Frustrating spins 1 on a triply bridged pair of tetrahedra

All 8 sites have spin s = 1. H = Σ J Sᵢ·Sⱼ over 15 bonds:
J = 1 on 1–2, 1–3, 1–4, 5–8, 6–8, 7–8
J = −1 on 2–7, 3–6, 4–5
J = x on 2–3, 2–4, 3–4, 5–6, 5–7, 6–7
As x rises from 0, bound the first point x* at which the ground state's total spin changes.

Bounds are rounded outwards (lower ones down, upper ones up), and the intercepts and slopes of the states' lines are rounded up. Percentages come from the printed bounds.

Write H = A + xB. For x ≤ 0, Lieb–Mattis applies to the sublattices {1,8} and {2…7}, of spins 2×1 = 2 and 6×1 = 6, so S = 4. Let E be the lowest energy with S = 4, and F that of the other 8 sectors. Certified diagonalization (<0.1 s) gives, at x = 0:
S | multiplets | energy ≥ | slope ⟨B⟩ ≤
0 | 91 | −6.979 | −1.110
1 | 232 | −7.577 | −1.053
2 | 280 | −8.573 | 0.794
3 | 238 | −9.568 | 2.999
4 | 154 | −10.623 | 6.000
5 | 76 | −7.839 | 6.000
6 | 28 | −4.738 | 6.000
7 | 7 | −1.001 | 6.001
The one sector left out has energy ≥ 2.999.

Split B into solvable pieces, with S(…) summing spins:
  0.5 S(2,3,4)² ≥ 0; likewise S(5,6,7)²
Subtract the squares' s(s+1) terms, 3×2 = 6. So B ≥ −6. By Weyl, F ≥ −9.568 − 6x while E's state at x = 0 gives E ≤ −10.622 + 6x, so x* ≥ 1.054/12 ≥ 0.0878.

E and F are concave, so they lie above their chords and below their states' lines ⟨A⟩ + x⟨B⟩. The spin holds while one of E's lines is under F's chords, and has changed once one of F's lines is under E's chords. A coarse scan first finds the spin changed at x = 0.5, so start there.
x = 0.5: E ≥ −7.623 with line −10.621 + 5.999x, and F ≥ −8.314 (S = 2) with line −8.499 + 0.374x.
  −10.622 + 6x minus F's chord is −1.054 at 0 and 0.692 at 0.5, so x* ≥ 0.5×1.054/1.746 ≥ 0.301.
  S = 3's line from x = 0, −9.567 + 2.999x, minus E's chord is 1.056 at 0 and −0.4445 at 0.5, so x* ≤ 0.5×1.056/1.5005 ≤ 0.352.
x = 0.33: E ≥ −8.643 with line −10.622 + 5.999x, and F ≥ −8.579 (S = 3) with line −9.567 + 2.998x.
  [0, 0.33] is safe: at worst, at 0.33, −8.642 < −8.579.
  −10.622 + 5.999x minus F's chord is −0.06333 at 0.33 and 0.6915 at 0.5, so x* ≥ 0.33 + 0.17×0.06333/0.75483 ≥ 0.3442.
  −9.567 + 2.998x minus E's chord is 0.06534 at 0.33 and −0.445 at 0.5, so x* ≤ 0.33 + 0.17×0.06534/0.51034 ≤ 0.3518.
x = 0.355: E ≥ −8.4925 with line −10.622 + 5.999x, and F ≥ −8.5032 (S = 3) with line −9.5671 + 2.9972x.
  −10.622 + 5.999x minus F's chord is −0.06333 at 0.33 and 0.010845 at 0.355, so x* ≥ 0.33 + 0.025×0.06333/0.074175 ≥ 0.3513.
  −9.5671 + 2.9972x minus E's chord is 0.064976 at 0.33 and −0.010594 at 0.355, so x* ≤ 0.33 + 0.025×0.064976/0.07557 ≤ 0.3515.

So 0.3513 ≤ x* ≤ 0.3515. The width is 0.057% of the lower end, and Weyl's bound reached 25% of that end. To first order in x, S = 3 would cross at (−9.568 + 10.623)/(6 − 2.999) ≈ 0.352. Classical spins start to cant near 0.333. Further diagonalization finds a ground state with S = 3 at x = 0.353; S = 2 at x = 0.5; S = 0 at x = 1, 1.5, 2, 3, 5 and 10.